Ground-state bootstrap of an anharmonic well in a magnetic field

A spinless particle of unit mass and charge moves in ℝ², with ħ = 1, in a uniform field B = 0.5 across the plane. H = ½(p − A)² + V, with A = ½B(−y, x) and
  V = −2(x² + y²) − 0.1(x² + y²)² + 0.5(x² + y²)³.
Bound the ground energy E₀ on both sides.

Bounds, including those on V and trial energies, are rounded outwards (lower ones down, upper ones up). Widths, growth factors and percentages come from the printed numbers, and keep two significant digits.

Expanded,
  H = 0.5p_x² + 0.5p_y² − 0.25xp_y + 0.25yp_x + 0.5x⁶ + 1.5x⁴y² + 1.5x²y⁴ + 0.5y⁶ − 0.1x⁴ − 0.2x²y² − 0.1y⁴ − 1.96875x² − 1.96875y².
Means are averaged over the symmetries (x, y) → (−x, −y); y → −y with complex conjugation; (x, y) → (y, −x). H also conserves xp_y − yp_x. The equations of motion are
  i[H, x] = p_x + 0.25y
  i[H, y] = p_y − 0.25x
  i[H, p_x] = 0.25p_y − 3x⁵ − 6x³y² − 3xy⁴ + 0.4x³ + 0.4xy² + 3.9375x
  i[H, p_y] = −0.25p_x − 3x⁴y − 6x²y³ − 3y⁵ + 0.4x²y + 0.4y³ + 3.9375y
and stationarity gives
  O = xp_x: (80⟨p_x²⟩ + 20⟨xp_y⟩ + 20⟨yp_x⟩ − 240⟨x⁶⟩ − 480⟨x⁴y²⟩ − 240⟨x²y⁴⟩ + 32⟨x⁴⟩ + 32⟨x²y²⟩ + 315⟨x²⟩)/80 = 0
  O = yp_y: (80⟨p_y²⟩ − 20⟨xp_y⟩ − 20⟨yp_x⟩ − 240⟨x⁴y²⟩ − 480⟨x²y⁴⟩ − 240⟨y⁶⟩ + 32⟨x²y²⟩ + 32⟨y⁴⟩ + 315⟨y²⟩)/80 = 0
No operator lowers the ground energy, so ⟨O†[H, O]⟩ ≥ 0:
  O = x − iy: −⟨xp_y⟩ + ⟨yp_x⟩ + 0.25⟨x²⟩ + 0.25⟨y²⟩ + 1 ≥ 0
  O = p_x + ip_y: (−20⟨p_x²⟩ − 20⟨p_y²⟩ + 240⟨x⁵p_y⟩ − 240⟨x⁴yp_x⟩ + 480⟨x³y²p_y⟩ − 480⟨x²y³p_x⟩ + 240⟨xy⁴p_y⟩ − 240⟨y⁵p_x⟩ − 32⟨x³p_y⟩ + 32⟨x²yp_x⟩ − 32⟨xy²p_y⟩ + 32⟨y³p_x⟩ − 315⟨xp_y⟩ + 315⟨yp_x⟩ + 720⟨x⁴⟩ + 1440⟨x²y²⟩ + 720⟨y⁴⟩ − 64⟨x²⟩ − 64⟨y²⟩ − 315)/80 ≥ 0
  O = p_x − ip_y: (20⟨p_x²⟩ + 20⟨p_y²⟩ − 240⟨x⁵p_y⟩ + 240⟨x⁴yp_x⟩ − 480⟨x³y²p_y⟩ + 480⟨x²y³p_x⟩ − 240⟨xy⁴p_y⟩ + 240⟨y⁵p_x⟩ + 32⟨x³p_y⟩ − 32⟨x²yp_x⟩ + 32⟨xy²p_y⟩ − 32⟨y³p_x⟩ + 315⟨xp_y⟩ − 315⟨yp_x⟩ + 720⟨x⁴⟩ + 1440⟨x²y²⟩ + 720⟨y⁴⟩ − 64⟨x²⟩ − 64⟨y²⟩ − 315)/80 ≥ 0
  O = p_x − ix: (−160⟨p_x²⟩ + 40⟨xp_y⟩ − 40⟨yp_x⟩ − 480⟨x⁶⟩ − 960⟨x⁴y²⟩ − 480⟨x²y⁴⟩ + 1264⟨x⁴⟩ + 1504⟨x²y²⟩ + 240⟨y⁴⟩ + 534⟨x²⟩ − 32⟨y²⟩ − 235)/160 ≥ 0
  O = p_y − iy: (−160⟨p_y²⟩ + 40⟨xp_y⟩ − 40⟨yp_x⟩ − 480⟨x⁴y²⟩ − 960⟨x²y⁴⟩ − 480⟨y⁶⟩ + 240⟨x⁴⟩ + 1504⟨x²y²⟩ + 1264⟨y⁴⟩ − 32⟨x²⟩ + 534⟨y²⟩ − 235)/160 ≥ 0
Products of x and p are Weyl-ordered.

The lowest Landau level and V ≥ −1.681, which a sum of squares proves, give E₀ ≥ −1.431. With mixed moments, H equals −0.11 + Σ v†Gv, where the positive pivots of G's Gaussian elimination show that it is a sum of squares:
  v = (y², 1), G = [0.0232, −0.018725; −0.018725, 0.023], pivots ≈ 0.023, 0.0079
    v†Gv = 0.0232y⁴ − 0.03745y² + 0.023
  v = (p_y, ip_x, iy³, xy², ix²y, x³, iy, x), G = [0.5, −0.039, −0.497, 0, −0.516, 0, 0.049, −0.125; −0.039, 0.5, 0, 0.482, 0, 0.497, 0.125, −0.038; −0.497, 0, 0.5, −0.038, 0.512, −0.039, −0.0616, 0.128; 0, 0.482, −0.038, 0.476, −0.039, 0.479, 0.125, −0.0428; −0.516, 0, 0.512, −0.039, 0.542, −0.04, −0.0572, 0.133; 0, 0.497, −0.039, 0.479, −0.04, 0.5, 0.129, −0.05; 0.049, 0.125, −0.0616, 0.125, −0.0572, 0.129, 0.0417, −0.0246; −0.125, −0.038, 0.128, −0.0428, 0.133, −0.05, −0.0246, 0.03825], pivots ≈ 0.50, 0.50, 0.0030, 0.0085, 6.7×10⁻⁴, 0.0017, 7.1×10⁻⁴, 3.1×10⁻⁴
    v†Gv = 0.5p_x² + 0.5p_y² − 0.25xp_y + 0.25yp_x + 0.5x⁶ + 1.5x⁴y² + 1.5x²y⁴ + 0.5y⁶ − 0.1x⁴ − 0.2x²y² − 0.1232y⁴ − 1.96875x² − 1.9313y² + 0.087
So E₀ ≥ −0.11.

By themselves, squares O†O with O above weight 3 add nothing, since their leading terms can't cancel. They count in the rows that impose both ⟨O†O⟩ ≥ 0 and ⟨O†[H, O]⟩ ≥ 0. The weights are 1 for x and y and 3 for each momentum. The table has the least and greatest ⟨H⟩ that the constraints allow, for all O up to a weight, from exactly checked semidefinite duals. The width between them is relative to E₀ − min V ≈ 1.60.

constraints | free moments | lower | upper | width | seconds
squares only | 9 | −0.090 | none | — | 0.02
both, weight 3 | 11 | −0.090 | 0.70 | 0.49 | 0.06
both, weight 4 | 18 | −0.0817 | 0.020 | 0.064 | 0.1
both, weight 5 | 28 | −0.07837 | 0.004 | 0.051 | 0.3
both, weight 6 | 37 | −0.078158 | −0.0781365 | 1.3×10⁻⁵ | 1
both, weight 7 | 52 | −0.07813782 | −0.07813780 | 1.3×10⁻⁸ | 2

A trial state with 46 oscillator states a mode gives E₀ ≤ −0.07813780. With constraints left out at weight 6, each bound's distance from the opposite end of the best interval, [−0.07813782, −0.07813780], grows by the factor in brackets:

restriction | lower | upper
momenta appear in no product | −0.0841 (×300) | 0.69 (×5.8×10⁵)
no product of two momenta | −0.078192 (×2.7) | 0.003 (×61000)
no O above weight 3 mixes variables | −0.0836 (×270) | 0.28 (×2.7×10⁵)
⟨O†[H, O]⟩ ≥ 0 only to weight 5, stationarity kept | −0.07837 (×11) | −0.0781365 (×1.0)
⟨O†O⟩ only to weight 5 | −0.078169 (×1.5) | −0.078114 (×18)

With ⟨H⟩ at most the trial state's energy, the constraints bound other means, beside uncertified values.

mean of | certified at weight 6 | an optimum with squares only
L = xp_y − yp_x | [−0.00002, 0.00001] | 0.14
x² + y² | [0.82964, 0.83039] | 1.05
(x² + y²)² | [1.07292, 1.07300] | 1.11

The trial states (x + iy)ᵐ exp(−(x² + y²)/4v) have energies
  m = 0: 0.25/v − 3.9375v − 0.8v² + 24v³ ≤ 0.224 at v = 0.31
  m = 1: 0.5/v − 0.25 − 7.875v − 2.4v² + 96v³ ≤ 1.132 at v = 0.25
At B = 0, weight 6 and a trial state put the ground energy in [−0.1041793, −0.1041790], so the diamagnetic shift is in [0.02604118, 0.02604150]. Keeping the zero-field state adds B²⟨x² + y²⟩/8 ≈ 0.0261338, which is 0.35% above the shift's upper bound. In other fields, at weight 6, with ⟨xp_y − yp_x⟩ in [−0.0001, 0.0001] in each:

B | E₀
0.25 | [−0.097654, −0.097651]
0.75 | [−0.045892, −0.045841]
1 | [−0.001191, −0.001106]